Hydrogen at the focus of a hard half spheroid

Let r₁ and r₂ be the distances from z = −2 and z = 2 on the axis. An electron is kept to r₁ + r₂ < 12 and z > 0, with ψ = 0 on the boundary and H = −½∇² − 1/r₂, in atomic units. Enclose E, the lowest level with L_z = 0, in the 3D continuum.

Bounds are rounded outwards (lower ones down, upper ones up), as are the least and greatest ratios before they are added. Gaps come from the printed numbers.

Removing the wall gives E ≥ −1/2. The ball of radius 2 about the nucleus fits inside, so a local-energy bound in it gives E ≤ −0.1249. The ball of radius 6 contains the cavity, so a local-energy bound in it gives E ≥ −0.4993.

With ξ, η = (r₁ ± r₂)/4 and ψ = f(ξ)g(η), 2r₁r₂(H − ε)ψ/ψ = α(ξ) + β(η), where
  αf = (1 − ξ²)f″ − 2ξf′ − (8εξ² + 4ξ)f,
  βg = (η² − 1)g″ + 2ηg′ + (8εη² − 4η)g.
For positive f and g that vanish at the wall, min α + min β ≥ 0 proves E ≥ ε, and max α + max β ≤ 0 proves E ≤ ε, since (H − ε)ψ/ψ then has one sign (Barta). Put ξ = 1 + 2t in f and η = 1 − t in g, with derivatives in t from now on. When a quotient's numerator and denominator are expanded in t^j(1 − t)^(n − j), it is a weighted mean of the ratios of their coefficients.

At ε = −0.6:
  αf = −(t + t²)f″ − (1 + 2t)f′ + (0.8 + 11.2t + 19.2t²)f, and a finite α needs f″(1) = −(3/2)f′(1),
  f = (1 − t)(42 − 123t + 170t² − 129t³ + 53t⁴ − 9t⁵) = 42 − 165t + 293t² − 299t³ + 182t⁴ − 62t⁵ + 9t⁶,
  α = (198.6 − 305t − 179.2t² + 371.2t³ + 703.6t⁴ − 1512.4t⁵ + 916.8t⁶ − 172.8t⁷)/(42 − 123t + 170t² − 129t³ + 53t⁴ − 9t⁵),
  with ratios 198.6/42 ≈ 4.729, 1085.2/171 ≈ 6.346, 2161.4/314 ≈ 6.883, 1851.2/346 ≈ 5.350, 1247.4/247 ≈ 5.050, 629.2/113 ≈ 5.568, 151.8/31 ≈ 4.897, 20.8/4 ≈ 5.200.
  βg = −(2t − t²)g″ − (2 − 2t)g′ − (8.8 − 13.6t + 4.8t²)g, and a finite β needs g″(1) = 0,
  g = (1 − t)(6 − 7t + 5t² − t³) = 6 − 13t + 12t² − 6t³ + t⁴,
  β = (−26.8 + 47.2t − 84t² + 90.4t³ − 37.6t⁴ + 4.8t⁵)/(6 − 7t + 5t² − t³),
  with ratios −26.8/6 ≈ −4.467, −86.8/23 ≈ −3.774, −163.2/37 ≈ −4.411, −146.4/32 ≈ −4.575, −54/15 ≈ −3.600, −6/3 ≈ −2.000.
Since 4.72 − 4.58 > 0, E ≥ −0.6.

At ε = −0.3:
  αf = −(t + t²)f″ − (1 + 2t)f′ − (1.6 − 1.6t − 9.6t²)f,
  f = (1 − t)(16 − 27t + 23t² − 10t³ + 2t⁴) = 16 − 43t + 50t² − 33t³ + 12t⁴ − 2t⁵,
  α = (17.4 − 2.2t − 0.4t² − 76.4t³ + 141.6t⁴ − 92.8t⁵ + 19.2t⁶)/(16 − 27t + 23t² − 10t³ + 2t⁴),
  with ratios 17.4/16 ≈ 1.088, 102.2/69 ≈ 1.481, 249.6/128 ≈ 1.950, 248/132 ≈ 1.879, 149/80 ≈ 1.863, 53/27 ≈ 1.963, 6.4/4 ≈ 1.600.
  βg = −(2t − t²)g″ − (2 − 2t)g′ − (6.4 − 8.8t + 2.4t²)g,
  g = (1 − t)(2 − 2t + t²) = 2 − 4t + 3t² − t³,
  β = (−4.8 + 6.4t − 16.8t² + 13.6t³ − 2.4t⁴)/(2 − 2t + t²),
  with ratios −4.8/2 ≈ −2.400, −12.8/6 ≈ −2.133, −26.4/7 ≈ −3.771, −20/4 ≈ −5.000, −4/1 ≈ −4.000.
Since 1.97 − 2.13 < 0, E ≤ −0.3.

Polynomials fitted to flatten α and β do better, and are checked exactly. Numerical solutions guide the fits and each ε. The ranges are taken at ε ≈ E, and gaps are relative to the free level's binding 1/2. Degrees 2, 3 and 4 gave no enclosure.
degree | range of α | range of β | lower | upper | relative gap | seconds
6 | 0.17 | 0.017 | −0.473 | −0.445 | 0.056 | 0.2
8 | 0.0037 | 5.9e-4 | −0.45538 | −0.45480 | 0.0012 | 0.1
11 | 1.4e-6 | 4.1e-6 | −0.45505313 | −0.45505238 | 1.5e-6 | 0.2
15 | 3.6e-9 | 4.9e-9 | −0.4550527601 | −0.4550527588 | 2.6e-9 | 0.2
α and β approach the separation constants 3.454 and −3.454 (uncertified).

Varying the wall's ξ:
wall's ξ | lower | upper
2.4 | −0.42530 | −0.42529
3 | −0.45506 | −0.45505
3.8 | −0.46040 | −0.46039
4.6 | −0.46084 | −0.46083